Quantum bond vibrations in a C₁₈H₁₄ skeleton with one six-membered ring and two eight-membered rings

In a Su–Schrieffer–Heeger model without Coulomb terms, 18 π electrons in all, each of spin ½, move on 18 carbon atoms, bonded along 1–2–3–4–5–6–7–8–9–10–11–4, 1–18–17–16–5, 7–15–14–13–12–8. The one-electron matrix h has −t on each of the 20 bonds, and each t is the coordinate of its own untruncated oscillator, with the potential (t − 1)²/κ and the quantum ω. In units of an unstrained bond's hopping, κ = 0.4 and ω = 0.2. Enclose the ground energy E, counted from the free oscillators' zero-point energy.

Bounds are rounded outwards (lower ones down, upper ones up), and both terms of a bond's energy are rounded so as to lower it. The tables' gaps come from the printed numbers.

At t = 1, det(x + h) = (x² − 2)(x¹⁶ − 18x¹⁴ + 128x¹² − 460x¹⁰ + 885x⁸ − 882x⁶ + 396x⁴ − 53x² + 2). The occupied Hückel levels are −2.357, −2.092, −1.696, −1.601, −1.414, −1.224, −0.973, −0.348, −0.255, which before rounding give −23.919. A Lewis structure that doubles 1–18, 2–3, 4–11, 5–6, 7–15, 8–12, 9–10, 13–14, 16–17, at t = 1.4, gives E ≤ −9·2.4 = −21.6.

At any geometry the electrons' energy is at least −tr|X|, with X = h − μ, and tr|X| ≤ tr(A + XA⁻¹X)/2 for every matrix A > 0. That is quadratic in the t's, so H lies above a set of softened harmonic oscillators. For μ = 0 and a diagonal A, each atom adds −A/2. A bond gains −ct², with c the mean of 1/A on its two atoms, and its ground energy is −c/(1 − κc) + (ω/2)(√(1 − κc) − 1).
A = 1.9, as in McClelland's bound, gives E ≥ −18·0.95 − 20(0.6667 + 0.0112) = −30.658. Better, take A = 1.8 on the 14 atoms with two bonds and 2.2 on the four atoms with three bonds:
ten bonds of type 2–2: c = 5/9, 1 − κc = 7/9, energy −0.7143 − 0.0119
eight bonds of type 2–3: c = 50/99, 1 − κc = 79/99, energy −0.633 − 0.0107
two bonds of type 3–3: c = 5/11, 1 − κc = 9/11, energy −0.5556 − 0.0096
So E ≥ −(14·1.8 + 4·2.2)/2 − 10·0.7262 − 8·0.6437 − 2·0.5652 = −30.542.

From above, relaxing the bonds to t = 1 + κp, with p the bond order, moves the levels to −2.89, −2.58, −2.13, −2.00, −1.77, −1.51, −1.22, −0.46, −0.37, at an elastic cost of 2.971. From the unrounded levels, that determinant gives E ≤ −26.869, and mixing in states with one phonon and one electron–hole pair gives E ≤ −26.957 (40 ms). The unrounded levels' HOMO–LUMO gap goes from 0.510 to 0.743. The tables give upper minus lower bound relative to the upper bound's gain over Hückel, here 3.038. The choice A = |X|, with μ at the Fermi level, makes the inequality exact at one geometry. At the relaxed one its diagonal is 1.59, 1.60, 1.55, 1.87, 1.89, 1.49, 1.93, 1.92, 1.53, 1.63, 1.53, 1.62, 1.66, 1.66, 1.62, 1.54, 1.61, 1.58. The first two rows are worked above, and each later bound is a separate certificate with a full matrix A.
A | E ≥ | gap
a number | −30.658 | 122%
by number of bonds | −30.542 | 118%
|X| with every t ≈ 1.24 | −27.397 | 14%
|X| at the relaxed geometry | −27.303 | 11%
optimized (10 ms) | −27.282 | 11%

At the relaxed geometry the comparison potential touches the true one and is convex, so for classical nuclei that geometry is the global minimum (to 10⁻⁶ in energy). The optimized A leaves frequencies of 0.68 to 0.90 times ω. Against the determinant it loses 0.413, 4.3% of that in the potential's minimum and 95.7% in zero-point energy, while the phonon admixture gains 0.088. Uncertified:
bonds | Hückel p | relaxed t | mean t in the lower bound
1–2 | 0.62 | 1.23 | 1.23
1–18 | 0.65 | 1.28 | 1.27
2–3 | 0.66 | 1.28 | 1.27
3–4 | 0.58 | 1.22 | 1.22
4–5 | 0.31 | 1.11 | 1.12
4–11 | 0.67 | 1.29 | 1.26
5–6 | 0.70 | 1.30 | 1.28
5–16 | 0.56 | 1.21 | 1.21
6–7 | 0.48 | 1.18 | 1.19
7–8 | 0.51 | 1.21 | 1.20
7–15, 8–12 | 0.60 | 1.24 | 1.24
8–9 | 0.48 | 1.17 | 1.18
9–10 | 0.73 | 1.31 | 1.29
10–11 | 0.56 | 1.20 | 1.22
12–13, 14–15 | 0.68 | 1.27 | 1.27
13–14 | 0.63 | 1.25 | 1.25
16–17 | 0.66 | 1.28 | 1.28
17–18 | 0.61 | 1.23 | 1.23

one change | range of relaxed t | E ≥, relaxed A | E ≥, optimized A | E ≤ | gap
ω = 0.03 | as above | −26.934 | −26.934 | −26.883 | 1.7%
ω = 0.3 | as above | −27.519 | −27.476 | −26.994 | 16%
ω = 0.5 | as above | −27.952 | −27.846 | −27.058 | 25%
ω = 1 | as above | −29.035 | −28.693 | −27.182 | 46%
κ = 0.1 | 1.03 to 1.07 | −24.774 | −24.772 | −24.679 | 12%
κ = 0.2 | 1.06 to 1.15 | −25.622 | −25.615 | −25.439 | 12%
κ = 0.3 | 1.08 to 1.23 | −26.465 | −26.452 | −26.198 | 11%
κ = 1.2 | 1.29 to 2.06 | −33.898 | −33.863 | −33.140 | 7.8%
κ = 1.5 | 1.35 to 2.36 | unstable | −36.341 | −35.533 | 7.0%